Ising model on the checkerboard lattice, with J₁, J₂, J₂′, J₃, J₄ and J₆

The infinite checkerboard lattice consists of the integer points (x, y) with x + y odd, with metric R² = x² + y². Only symmetries that also keep the grid of points with x and y both even count. Each site has a spin σ = ±1, and H = Σ J σᵢσⱼ, counting each pair once, with couplings labelled by symmetry class.

class | R² | example | pairs per site
1 | 2 | (1,0) to (0,1) | 2
2 | 4 | (−1,0) to (1,0) | 1
2′ | 4 | (0,1) to (2,1) | 1
3 | 8 | (−1,0) to (1,2) | 2
4 | 10 | (3,0) to (0,1) | 4
6 | 18 | (3,0) to (0,3) | 2

Bound the ground-state energy per site, E₀, for (J₁, J₂, J₂′, J₃, J₄, J₆) = (3, −1, 1, 1, −1, 1), (3, 1, 1, −1, −1, 1), (5, −1, 2, −1, −1, −1) and (3, 2, 1, 1, 1, −1).

With spatial averages C = ⟨σᵢσⱼ⟩, the energy per site is E = 2J₁C₁ + J₂C₂ + J₂′C₂′ + 2J₃C₃ + 4J₄C₄ + 2J₆C₆. An inequality that holds in every state of a small cluster can be averaged over all the cluster's symmetry images. That makes it a linear constraint on these moments in any configuration, periodic or not. Below, a, b, c, … are the values on a cluster's sites, in order, and brackets give the classes of their pairs. Each step adds a constraint that the last optimum violates, and minimizes E again. The steps were picked from a wider search, with the final certificate known.

For (3, −1, 1, 1, −1, 1), E = 6C₁ − C₂ + C₂′ + 2C₃ − 4C₄ + 2C₆. Term by term, E ≥ −16 at the moments (C₁, C₂, C₂′, C₃, C₄, C₆) = (−1, 1, −1, −1, 1, −1).
On the straight row a (0,−1), b (1,0), c (3,2) [ab in class 1; bc in 3; ac in 6], ⟨(a+b+c)²⟩ = 3 + 2C₁ + 2C₃ + 2C₆ ≥ 1, as the sum is odd, so L₁ = 1 + C₁ + C₃ + C₆ ≥ 0. It was −2 at the last optimum; now linear programming gives E ≥ −12 at (−1, 1, −1, −1, 1, 1).
On the triangle a (1,0), b (−2,1), c (1,2) [ac in 2′; ab, bc in 4], (a−b+c)² ≥ 1 gives L₂ = 1 + C₂′ − 2C₄ ≥ 0. It was −2; now E ≥ −10 at (−1, 1, 1, −1, 1, 1).
On (1,0), (3,0), (0,1) [ac in 1; ab in 2; bc in 4], (a−b+c)² ≥ 1 gives L₃ = 1 + C₁ − C₂ − C₄ ≥ 0. It was −2; now E ≥ −8 at (−1, −1, 1, −1, 1, 1).
On (−1,0), (1,0), (0,1) [ac, bc in 1; ab in 2], (a+b+c)² ≥ 1 gives L₄ = 1 + 2C₁ + C₂ ≥ 0. It was −2; now E ≥ −6 at (−2/3, 1/3, −1, −1, 0, 2/3).
The certificate is E + 6 = 2L₁ + L₂ + 2L₃ + L₄, in which no term is negative. From above, a search of periodic cells suggests σ = −1 only where 3x + y ≡ 1, 3 mod 8 (8-site cell). Per cell 12 of 16, 4 of 8, 4 of 8, 8 of 16, 8 of 32 and 12 of 16 pairs are antiparallel, and the moments are (−1/2, 0, 0, 0, 1/2, −1/2), so E₀ = −6.
Relative to the ordering energy (a uniformly random configuration’s energy minus this one’s), 6, the gap went 167%, 100%, 67%, 33%, 0, and dropping one constraint reopens it to 56% (L₁), 33% (L₂), 67% (L₃) or 33% (L₄). The simpler choice of σ = −1 only where 2x + y ≡ 0, 1, 5 mod 6 (6-site cell) has moments (−1/3, −1/3, −1/3, 1/3, 1/3, −1), so the certificate's nonzero term is L₃ = 2/3, and it lies 2·(2/3) = 4/3 above the lower bound.

For (3, 1, 1, −1, −1, 1), E = 6C₁ + C₂ + C₂′ − 2C₃ − 4C₄ + 2C₆. With L₁ to L₄, E ≥ −28/3 at (−1/3, −1/3, 1, 1, 1, −1).
On (−2,−1), (1,0), (0,1) [bc in 1; ac in 3; ab in 4], (b+c−a)² ≥ 1 gives L₅ = 1 + C₁ − C₃ − C₄ ≥ 0. It was −4/3; now E ≥ −7 at (−1/2, 0, −1, 1/2, 0, −1).
On (−2,−1), (1,0), (1,2) [bc in 2′; ab in 4; ac in 6], (a+b+c)² ≥ 1 gives L₆ = 1 + C₂′ + C₄ + C₆ ≥ 0. It was −1; now E ≥ −20/3 at (−1/3, −1/3, −1/3, 1/3, 1/3, −1).
The certificate is E + 20/3 = L₁ + (2/3)L₂ + L₄ + 3L₅ + (1/3)L₆ + (2/3)(1 + C₆). Take σ = −1 only where 2x + y ≡ 0, 1, 5 mod 6 (6-site cell). Per cell 8 of 12, 4 of 6, 4 of 6, 4 of 12, 8 of 24 and 12 of 12 pairs are antiparallel, which matches the optimum, so E₀ = −20/3.
Relative to the ordering energy, 20/3, the gap went 40%, 5.0%, 0, and dropping one constraint reopens it to 6.7% (L₁), 20% (L₂), 20% (L₄), 40% (L₅) or 5.0% (L₆). For general couplings the multipliers are J₁ − J₂ + J₃ on L₁, (J₂ + J₂′ + J₃ − J₁ − 4J₄)/3 on L₂, J₂ on L₄, J₁ − J₂ − J₃ on L₅, (J₁ − J₂ + 2J₂′ − J₃ + 4J₄)/3 on L₆ and (4J₂ + 6J₆ − 4J₁ − 2J₂′ − 2J₃ − 4J₄)/3 on (1 + C₆). Varying J₂′ alone, the proof holds for 1/2 ≤ J₂′ ≤ 2.

For (5, −1, 2, −1, −1, −1), E = 10C₁ − C₂ + 2C₂′ − 2C₃ − 4C₄ − 2C₆. With L₁ to L₆, E ≥ −13 at (−1, 1, −1, 1, −1, 1).
On (1,0), (0,1), (2,1) [ab, ac in 1; bc in 2′], (a+b+c)² ≥ 1 gives L₇ = 1 + 2C₁ + C₂′ ≥ 0. It was −2; now E ≥ −9 at (−1, 1, 1, 1, −1, 1).
On the sites of L₁, (a+b−c)² ≥ 1 gives L₈ = 1 + C₁ − C₃ − C₆ ≥ 0. It was −2; now E ≥ −8 at (−1/2, 0, 0, 0, 1/2, 1/2).
On a (0,−1), b (1,0), c (3,0), d (0,1), e (3,2) [ab, bd in 1; ad, bc in 2; ce in 2′; be in 3; ac, cd, de in 4; ae in 6], ⟨(a+b−c+d−e)²⟩ = 5 + 4C₁ + 2C₂′ − 2C₃ − 6C₄ − 2C₆ ≥ 1, so L₉ = 2 + 2C₁ + C₂′ − C₃ − 3C₄ − C₆ ≥ 0. It was −1; now E ≥ −37/5 at (−3/5, 1/5, 1/5, 1/5, 1/5, 1/5).
On a (0,−1), b (−1,0), c (1,0), d (3,0), e (0,1), f (2,1), g (−1,2), k (3,2) [ab, ac, be, ce, cf, df, eg, fk in 1; ae, bc, cd in 2; bg, dk, ef in 2′; af, cg, ck in 3; ad, ag, bf, de, ek, fg in 4; bd, gk in a further class 5, with R² = 16; ak in 6; bk, dg in a further class 7, with R² = 20], ⟨(2a+b+c−d+e−f−g−k)²⟩ = 11 + 12C₁ + 4C₂ − 2C₂′ − 8C₃ − 12C₄ − 4C₆ ≥ 1, so L₁₀ = 5 + 6C₁ + 2C₂ − C₂′ − 4C₃ − 6C₄ − 2C₆ ≥ 0. It was −4/5, but (−3/5, 1/5, 1/5, −1/5, 1/5, 3/5) still reaches −37/5.
On (0,−1), (1,0), (2,1) [ab, bc in 1; ac in 3], (a+b+c)² ≥ 1 gives L₁₁ = 1 + 2C₁ + C₃ ≥ 0. It was −2/5; now E ≥ −79/11 at (−6/11, 3/11, 1/11, 1/11, 2/11, 4/11).
On a (1,0), b (3,0), c (0,1), d (4,1), e (1,2) [ac, bd, ce in 1; ab in 2; ae in 2′; be in 3; ad, bc, de in 4; cd in a further class 5′, with R² = 16], ⟨(a−b+c−d+e)²⟩ = 5 + 6C₁ − 2C₂ + 2C₂′ − 2C₃ − 6C₄ − 2C₅′ ≥ 1, so 2 + 3C₁ − C₂ + C₂′ − C₃ − 3C₄ − C₅′ ≥ 0. On a (3,−2), b (0,−1), c (1,0), d (0,1), e (3,2) [bc, cd in 1; bd in 2; ac, ce in 3; ab, de in 4; ae in 5′; ad, be in 6], ⟨(b+c+d−a−e)²⟩ = 5 + 4C₁ + 2C₂ − 4C₃ − 4C₄ − 4C₆ + 2C₅′ ≥ 1, so 2 + 2C₁ + C₂ − 2C₃ − 2C₄ − 2C₆ + C₅′ ≥ 0. Adding these two cancels C₅′ and leaves L₁₂ = 4 + 5C₁ + C₂′ − 3C₃ − 5C₄ − 2C₆ ≥ 0. It was −6/11; now E ≥ −7 at (−2/3, 1/3, 1/3, 1/3, 0, 0).
The certificate is E + 7 = (3/2)L₃ + (1/2)L₄ + (3/2)L₇ + L₈ + (1/2)L₁₁ + (1/2)L₁₂. Take σ = −1 only where 5x + y ≡ 1, 3, 5 mod 12 (12-site cell). Per cell 20 of 24, 4 of 12, 4 of 12, 8 of 24, 24 of 48 and 12 of 24 pairs are antiparallel, which matches the optimum, so E₀ = −7.
Relative to the ordering energy, 7, the gap went 86%, 29%, 14%, 5.7%, 5.7%, 2.6%, 0, and dropping one constraint reopens it to 9.5% (L₃), 23% (L₇), 29% (L₈), 5.7% (L₁₁) or 2.6% (L₁₂). Dropping just L₄ costs nothing. For general couplings the multipliers are (5J₁ − 5J₂ − 5J₂′ − 10J₃ + 6J₄ + 15J₆)/6 on L₃, (5J₁ + J₂ − 5J₂′ − 10J₃ + 6J₄ + 15J₆)/6 on L₄, (J₁ − J₂ + 5J₂′ − 2J₃ + 6J₄ + 3J₆)/6 on L₇, (J₁ − J₂ − J₂′ − 2J₃ + 6J₄ − 3J₆)/3 on L₈, (J₂ + J₂′ + 14J₃ − J₁ − 6J₄ − 15J₆)/6 on L₁₁ and (J₂ + J₂′ + 2J₃ − J₁ − 6J₄ − 3J₆)/6 on L₁₂. Varying J₂′ alone, the proof holds for 1/5 ≤ J₂′ ≤ 13/5.

For (3, 2, 1, 1, 1, −1), E = 6C₁ + 2C₂ + C₂′ + 2C₃ + 4C₄ − 2C₆. With L₁ to L₁₂, E ≥ −11 at (0, −1, −1, −1, −1, 1).
On (0,−1), (3,0), (0,1) [ac in 2; ab, bc in 4], (a+b+c)² ≥ 1 gives L₁₃ = 1 + C₂ + 2C₄ ≥ 0. It was −2; now E ≥ −7 at (−1/3, −1/3, −1/3, −1/3, −1/3, 1).
On a (−1,−2), b (1,−2), c (3,−2), d (0,−1), e (2,−1), f (−1,0), g (1,0), k (3,0), l (0,1), m (2,1), o (−1,2), p (1,2), r (3,2), add these lines, whose means follow the arrows:
  4(bd + be + df + dg + eg + ek + fl + gl + gm + km + lp + mp) + ad + ce + lo + mr → 52C₁
  6(dl + em) + 4(fg + gk) → 20C₂
  4(bg + gp) + 2(de + lm) → 12C₂′
  4(bf + bk + fp + kp) + 2(dm + el) → 20C₃
  4(bl + bm + dk + dp + ef + ep + fm + kl) + 2(al + cm + do + er) → 40C₄
  −3(am + cl + dr + eo) → −12C₆
  4fk − 2(ac + or) → 0, in class 5
  4bp − 2(ao + cr) → 0, in class 5′
Over 2¹³ states the least sum is −28, so L₁₄ = 7 + 13C₁ + 5C₂ + 3C₂′ + 5C₃ + 10C₄ − 3C₆ ≥ 0. It was −8; now E ≥ −61/15 at (−1/3, −1/3, 1, −1/3, 1/15, 1).
On (1,0), (3,0), (0,3) [ab in 2; ac in 4; bc in 6], (a+b−c)² ≥ 1 gives L₁₅ = 1 + C₂ − C₄ − C₆ ≥ 0. It was −2/5, but (−1/3, −1/15, 1, −1/3, −1/15, 1) still reaches −61/15.
On the sites of L₆, (a+b−c)² ≥ 1 gives L₁₆ = 1 − C₂′ + C₄ − C₆ ≥ 0. It was −16/15; now E ≥ −35/9 at (−1/3, 1/9, 1/9, −1/3, 1/9, 1).
The certificate is E + 35/9 = (5/18)L₈ + (1/3)L₁₁ + (7/18)L₁₄ + (1/18)L₁₅ + (1/6)L₁₆ + (1/3)(1 − C₆). Take σ = −1 only at (1,0), (0,1), (2,1), (4,1), (4,3), (−1,4), (1,4), (3,4), with periods (6,0), (0,6) (18-site 3×3 cell). Per cell 24 of 36, 8 of 18, 8 of 18, 24 of 36, 32 of 72 and 0 of 36 pairs are antiparallel, which matches the optimum, so E₀ = −35/9.
Relative to the ordering energy, 35/9, the gap went 183%, 80%, 4.6%, 4.6%, 0, and dropping one constraint reopens it to 2.0% (L₈), 3.8% (L₁₁), 80% (L₁₄), 0.75% (L₁₅) or 4.6% (L₁₆). As C₁ = −1/3 + (1/3)L₈ + (1/3)L₁₁ − (1/3)(1 − C₆), any configuration within ε of E₀ has −1/3 − ε ≤ C₁ ≤ −1/3 + (6/5)ε.

The searches whose results were kept took 0.6 s.